Adsorbed layer on the triangular lattice, with V₁, V₂ and V₃

The infinite triangular lattice consists of the integer points (x, y), with metric R² = x² + xy + y². Each site has an occupation n = 0 or 1, and H = Σ V nᵢnⱼ, counting each pair once, with couplings labelled by symmetry class. The particles model adatoms on the fcc hollow sites of a (111) face, ignoring any lower symmetry of the substrate.

class | R² | example | pairs per site
1 | 1 | (0,0) to (1,0) | 3
2 | 3 | (0,0) to (1,1) | 3
3 | 4 | (0,0) to (2,0) | 3

Bound the least energy per site E₀ at each coverage θ from 0 to 1/2, for (V₁, V₂, V₃) = (5, 1, 2), (5, 2, 1), (10, 5, 1), (12, −3, 8), (6, 3, 1), (4, 4, 1), (4, 1, −1) and (6, 2, 1).

With spatial averages θ = ⟨n⟩ and P = ⟨nᵢnⱼ⟩, the energy per site is E = 3V₁P₁ + 3V₂P₂ + 3V₃P₃. An inequality that holds in every state of a small cluster can be averaged over all the cluster's symmetry images. That makes it a linear constraint on these moments in any configuration, periodic or not. Below, a, b, c, … are the values on a cluster's sites, in order, and brackets give the classes of their pairs. Coexisting domains of two structures attain the chord between their points (θ, E). Kanamori's method proves a chord to be E₀ by writing E minus the chord as a sum of nonnegative terms.

For (5, 1, 2), E = 15P₁ + 3P₂ + 6P₃. A search of periodic cells suggests these structures, with moments (θ, P₁, P₂, P₃):
I: the empty lattice; (0, 0, 0, 0); E = 0
II: particles only where 2x − y ≡ 0 mod 7 (7-site √7×√7 cell); (1/7, 0, 0, 0); E = 0
III: particles only where x − y ≡ 0 mod 5 (5-site cell); (1/5, 0, 1/15, 0); E = 1/5
IV: particles only where x − y ≡ 0 mod 3 (3-site √3×√3 cell); (1/3, 0, 1/3, 0); E = 1
V: particles only where x − y ≡ 0, 1 mod 4 (4-site cell); (1/2, 1/6, 1/3, 1/6); E = 9/2

Chord I–II is exact, as E = 15P₁ + 3P₂ + 6P₃ ≥ 0.
On the centred hexagon a (1,0), b (2,0), c (0,1), d (1,1), e (2,1), f (0,2), g (1,2) [ab, ac, ad, bd, be, cd, cf, de, df, dg, eg, fg in class 1; ae, af, bc, bg, cg, ef in 2; ag, bf, ce in 3], the integer N = a+b+c+d+e+f+g has ⟨N⟩ = 7θ and ⟨N²⟩ = 7θ + 24P₁ + 12P₂ + 6P₃, so (N−1)(N−2) ≥ 0 gives L₁ = 1 − 7θ + 12P₁ + 6P₂ + 3P₃ ≥ 0.
Chord II–III is exact, as E − ((7/2)θ − 1/2) = (1/2)L₁ + 9P₁ + (9/2)P₃ ≥ 0.
On the 6-site cluster a (0,0), b (1,0), c (2,0), d (0,1), e (1,1), f (0,2) [ab, ad, bc, bd, be, ce, de, df, ef in 1; ae, bf, cd in 2; ac, af, cf in 3], N = a+b+c+d+e+f has ⟨N⟩ = 6θ and ⟨N²⟩ = 6θ + 18P₁ + 6P₂ + 6P₃, so (N−1)(N−2) ≥ 0 gives L₂ = 1 − 6θ + 9P₁ + 3P₂ + 3P₃ ≥ 0.
Chord III–IV is exact, as E − (6θ − 1) = L₂ + 6P₁ + 3P₃ ≥ 0.
On (0,0), (2,0), (0,2) [all pairs in class 3], (a+b+c−1)(a+b+c−2) ≥ 0 gives L₃ = 1 − 3θ + 3P₃ ≥ 0.
On (0,0), (1,0), (0,1) [all pairs in class 1], (a+b+c−1)(a+b+c−2) ≥ 0 gives L₄ = 1 − 3θ + 3P₁ ≥ 0.
On the sites of L₂, N = a+b+c+d+e+f has ⟨N⟩ = 6θ and ⟨N²⟩ = 6θ + 18P₁ + 6P₂ + 6P₃, so (N−2)(N−3) ≥ 0 gives L₅ = 1 − 4θ + 3P₁ + P₂ + P₃ ≥ 0.
Chord IV–V is exact, as E − (21θ − 6) = L₃ + 2L₄ + 3L₅ ≥ 0.

So at chemical potential μ the ground state has θ = 1/7 for 0 < μ < 7/2, θ = 1/5 for 7/2 < μ < 6 and θ = 1/3 for 6 < μ < 21. A linear program at fixed θ also bounds E₀, starting from the range that the one-site moment leaves each term alone (Fréchet's inequalities). The table gives its bound at the θ of II, III, IV and V as larger clusters are admitted, and the worst gap there, relative to the 5/3 by which IV beats a random arrangement with the same θ, which has E = 8/3.

θ | 1/7 | 1/5 | 1/3 | 1/2 | gap
each term alone (Fréchet) | 0 | 0 | 0 | 0 | 270%
plus L on ≤ 3 sites | 0 | 0 | 0 | 7/2 | 60%
plus L on ≤ 6 sites | 0 | 1/5 | 1 | 9/2 | 0
plus L on ≤ 7 sites | 0 | 1/5 | 1 | 9/2 | 0

For (5, 2, 1), E = 15P₁ + 6P₂ + 3P₃. The candidates are:
I: θ = 0, E = 0
II: θ = 1/7, E = 0
VI: particles only at (0,0), with periods (2,0), (0,2) (4-site 2×2 cell); (1/4, 0, 0, 1/4); E = 3/4
VII: particles only where 2x − y ≡ 0, 3 mod 7 (7-site √7×√7 cell); (2/7, 1/21, 1/21, 1/21); E = 8/7
VIII: particles only at (0,0), (3,0), (1,1), (1,2), (3,2), (2,3), with periods (4,0), (0,4) (16-site 4×4 cell); (3/8, 1/16, 3/16, 1/8); E = 39/16
IX: particles only where 2x − y ≡ 0, 1, 4 mod 7 (7-site √7×√7 cell); (3/7, 1/7, 1/7, 1/7); E = 24/7
X: particles only where y ≡ 0 mod 2 (2-site cell); (1/2, 1/6, 1/6, 1/2); E = 5

Chord I–II is exact, as E = 15P₁ + 6P₂ + 3P₃ ≥ 0.
Chord II–VI is exact, as E − (7θ − 1) = L₁ + 3P₁ ≥ 0.
On the sites of L₁, N = a+b+c+2d+e+f+g has ⟨N⟩ = 8θ and ⟨N²⟩ = 10θ + 36P₁ + 12P₂ + 6P₃, so (N−2)(N−3) ≥ 0 gives L₆ = 1 − 5θ + 6P₁ + 2P₂ + P₃ ≥ 0.
Chord VI–VII is exact, as E − (11θ − 2) = (1/2)L₁ + (3/2)L₆ ≥ 0.
On the sites of L₁, N = a+b+c+d+e+f+g has ⟨N⟩ = 7θ and ⟨N²⟩ = 7θ + 24P₁ + 12P₂ + 6P₃, so (N−2)(N−3) ≥ 0 gives L₇ = 3 − 14θ + 12P₁ + 6P₂ + 3P₃ ≥ 0.
Chord VII–VIII is exact, as E − ((29/2)θ − 3) = (3/2)L₆ + (1/2)L₇ ≥ 0.
On the sites of L₁, N = a+b+c+2d+e+f+g has ⟨N⟩ = 8θ and ⟨N²⟩ = 10θ + 36P₁ + 12P₂ + 6P₃, so (N−3)(N−4) ≥ 0 gives L₈ = 6 − 23θ + 18P₁ + 6P₂ + 3P₃ ≥ 0.
Chord VIII–IX is exact, as E − ((37/2)θ − 9/2) = (1/2)L₇ + (1/2)L₈ ≥ 0.
On the sites of L₁, N = a+b+c+d+e+f+g has ⟨N⟩ = 7θ and ⟨N²⟩ = 7θ + 24P₁ + 12P₂ + 6P₃, so (N−3)(N−4) ≥ 0 gives L₉ = 2 − 7θ + 4P₁ + 2P₂ + P₃ ≥ 0.
Chord IX–X is exact, as E − (22θ − 6) = (1/2)L₈ + (3/2)L₉ ≥ 0.
So θ = 1/7 for 0 < μ < 7, θ = 1/4 for 7 < μ < 11, θ = 2/7 for 11 < μ < 29/2, θ = 3/8 for 29/2 < μ < 37/2 and θ = 3/7 for 37/2 < μ < 22. At θ = 1/2 the linear program's bound, with Fréchet's inequalities always kept, drops from 5 to 19/4 without L₉. No other single L matters there.

For (10, 5, 1), E = 30P₁ + 15P₂ + 3P₃. The candidates are:
I: θ = 0, E = 0
II: θ = 1/7, E = 0
VI: θ = 1/4, E = 3/4
XI: particles only where 2x − y ≡ 0, 2 mod 6 (6-site cell); (1/3, 1/18, 1/18, 2/9); E = 19/6
XII: particles only where 4x − y ≡ 0, 1, 3, 8 mod 10 (10-site cell); (2/5, 1/10, 1/10, 4/15); E = 53/10
X: θ = 1/2, E = 9

Chord I–II is exact, as E = 30P₁ + 15P₂ + 3P₃ ≥ 0.
Chord II–VI is exact, as E − (7θ − 1) = L₁ + 18P₁ + 9P₂ ≥ 0.
On the centred triangle a (1,−1), b (−1,0), c (0,0), d (0,1) [ac, bc, cd in 1; ab, ad, bd in 2], N = a+b+c+d has ⟨N⟩ = 4θ and ⟨N²⟩ = 4θ + 6P₁ + 6P₂, so (N−1)(N−2) ≥ 0 gives L₁₀ = 1 − 4θ + 3P₁ + 3P₂ ≥ 0.
On the rhombus a (0,0), b (1,0), c (0,1), d (1,1) [ab, ac, bc, bd, cd in 1; ad in 2], N = a+b+c+d has ⟨N⟩ = 4θ and ⟨N²⟩ = 4θ + 10P₁ + 2P₂, so (N−1)(N−2) ≥ 0 gives L₁₁ = 1 − 4θ + 5P₁ + P₂ ≥ 0.
Chord VI–XI is exact, as E − (29θ − 13/2) = 3L₆ + (11/4)L₁₀ + (3/4)L₁₁ ≥ 0.
Chord XI–XII is exact, as E − (32θ − 15/2) = L₇ + (9/4)L₁₀ + (9/4)L₁₁ ≥ 0.
Chord XII–X is exact, as E − (37θ − 19/2) = L₈ + (11/4)L₁₀ + (3/4)L₁₁ ≥ 0.
So θ = 1/7 for 0 < μ < 7, θ = 1/4 for 7 < μ < 29, θ = 1/3 for 29 < μ < 32 and θ = 2/5 for 32 < μ < 37.

For (12, −3, 8), E = 36P₁ − 9P₂ + 24P₃. The candidates are:
I: θ = 0, E = 0
IV: θ = 1/3, E = −3
XIII: vacancies only where x − y ≡ 0 mod 3 (3-site √3×√3 cell); (2/3, 1/3, 2/3, 1/3); E = 14

On (0,0), (1,1) [in class 2], L₁₂ = ⟨b(1−a)⟩ = θ − P₂ ≥ 0.
Chord I–IV is exact, as E + 9θ = 9L₁₂ + 36P₁ + 24P₃ ≥ 0.
Chord IV–XIII is exact, as E − (51θ − 20) = 8L₃ + 12L₄ + 9L₁₂ ≥ 0.
So θ = 1/3 for −9 < μ < 51.

For (6, 3, 1), E = 18P₁ + 9P₂ + 3P₃. The candidates are:
I: θ = 0, E = 0
II: θ = 1/7, E = 0
VI: θ = 1/4, E = 3/4
XIV: particles only at (−1,0), (0,0), (2,0), (0,2), (2,2), (−1,3), (2,3), with periods (5,0), (0,5) (25-site 5×5 cell); (7/25, 1/25, 0, 4/25); E = 6/5
XI: θ = 1/3, E = 13/6
XII: θ = 2/5, E = 7/2
XV: particles only at (2,−1), (−1,0), (0,0), (2,0), (−1,1), (2,1), (0,2), (2,2), (−1,3), (0,3), (2,3), with periods (5,0), (0,5) (25-site 5×5 cell); (11/25, 11/75, 8/75, 7/25); E = 111/25
X: θ = 1/2, E = 6

Chord I–II is exact, as E = 18P₁ + 9P₂ + 3P₃ ≥ 0.
Chord II–VI is exact, as E − (7θ − 1) = L₁ + 6P₁ + 3P₂ ≥ 0.
Chord VI–XIV is exact, as E − (15θ − 3) = (1/2)L₁ + (3/2)L₆ + L₁₀ ≥ 0.
Chord XIV–XI is not proved: E − ((145/8)θ − 109/28) = (3/56)L₁ + (3/2)L₆ + (25/56)L₇ + L₁₀ ≥ 0 falls 1/56 short, at moments (2/7, 1/21, 0, 1/7) for which no structure was found.
Chord XI–XII is exact, as E − (20θ − 9/2) = L₇ + (3/4)L₁₀ + (3/4)L₁₁ ≥ 0.
Chord XII–XV is not proved: E − ((47/2)θ − 83/14) = (5/14)L₇ + (1/2)L₈ + (3/7)L₉ + L₁₀ ≥ 0 falls 1/35 short, at moments (3/7, 1/7, 2/21, 5/21) for which no structure was found.
Chord XV–X is exact, as E − (26θ − 7) = (1/2)L₈ + (3/2)L₉ + L₁₀ ≥ 0.
So θ = 1/7 for 0 < μ < 7 and θ = 1/4 for 7 < μ < 15. This leaves out the structures next to an unproved chord. At θ = 1/2 the linear program's bound drops from 6 to 23/4 without L₉. No other single L matters there.

For (4, 4, 1), E = 12P₁ + 12P₂ + 3P₃. The candidates are:
I: θ = 0, E = 0
II: θ = 1/7, E = 0
XIV: θ = 7/25, E = 24/25
XVI: particles only at (−1,−2), (2,−2), (4,−2), (5,−2), (−1,0), (0,0), (2,0), (5,0), (−1,1), (2,1), (4,1), (−1,3), (0,3), (2,3), (4,3), (5,3), (0,5), (2,5), (5,5), with periods (8,0), (0,8) (64-site 8×8 cell); (19/64, 1/16, 0, 9/64); E = 75/64
XVII: particles only where y ≡ 0 mod 3 (3-site cell); (1/3, 1/9, 0, 1/9); E = 5/3
XVIII: particles only where 5x − y ≡ 0, 1, 3, 4, 6, 13 mod 15 (15-site cell); (2/5, 2/15, 1/15, 1/5); E = 3
XV: θ = 11/25, E = 97/25
X: θ = 1/2, E = 11/2

Chord I–II is exact, as E = 12P₁ + 12P₂ + 3P₃ ≥ 0.
Chord II–XIV is exact, as E − (7θ − 1) = L₁ + 6P₂ ≥ 0.
Chord XIV–XVI is not proved: E − ((113/9)θ − 163/63) = (13/63)L₁ + (50/63)L₇ + 6P₂ ≥ 0 falls 2/63 short, at moments (2/7, 1/21, 0, 1/7) for which no structure was found.
Chord XVI–XVII is not proved: E − ((95/7)θ − 141/49) = (3/49)L₁ + (46/49)L₇ + 6P₂ ≥ 0 falls 1/49 short.
On (2,0), (0,1), (1,2) [all pairs in class 2], (a+b+c−1)(a+b+c−2) ≥ 0 gives L₁₃ = 1 − 3θ + 3P₂ ≥ 0.
Chord XVII–XVIII is exact, as E − (20θ − 5) = L₇ + 2L₁₃ ≥ 0.
Chord XVIII–XV is not proved: E − (22θ − 41/7) = (5/7)L₇ + (6/7)L₉ + 2L₁₃ ≥ 0 falls 2/35 short, at moments (3/7, 1/7, 2/21, 5/21) for which no structure was found.
Chord XV–X is exact, as E − (27θ − 8) = 3L₉ + 2L₁₃ ≥ 0.
So θ = 1/7 for 0 < μ < 7. This leaves out the structures next to an unproved chord. At θ = 11/25 the linear program's bound drops from 97/25 to 19/5 without L₉ and 84/25 without L₁₃. No other single L matters there.

For (4, 1, −1), E = 12P₁ + 3P₂ − 3P₃. The candidates are:
I: θ = 0, E = 0
VI: θ = 1/4, E = −3/4
X: θ = 1/2, E = 1

On (0,0), (2,0) [in class 3], L₁₄ = ⟨b(1−a)⟩ = θ − P₃ ≥ 0.
Chord I–VI is exact, as E + 3θ = 3L₁₄ + 12P₁ + 3P₂ ≥ 0.
Chord VI–X is exact, as E − (7θ − 5/2) = (1/4)L₁₀ + (9/4)L₁₁ + 3L₁₄ ≥ 0.
So θ = 1/4 for −3 < μ < 7.

For (6, 2, 1), E = 18P₁ + 6P₂ + 3P₃. The candidates are:
I: θ = 0, E = 0
II: θ = 1/7, E = 0
VI: θ = 1/4, E = 3/4
VIII: θ = 3/8, E = 21/8
X: θ = 1/2, E = 11/2

Chord I–II is exact, as E = 18P₁ + 6P₂ + 3P₃ ≥ 0.
Chord II–VI is exact, as E − (7θ − 1) = L₁ + 6P₁ ≥ 0.
Chord VI–VIII is exact, as E − (15θ − 3) = 3L₆ ≥ 0.
Chord VIII–X is exact, as E − (23θ − 6) = L₈ ≥ 0.
So θ = 1/7 for 0 < μ < 7, θ = 1/4 for 7 < μ < 15 and θ = 3/8 for 15 < μ < 23.

The searches whose results were kept took 0.3 s, with candidate clusters and inequalities already listed.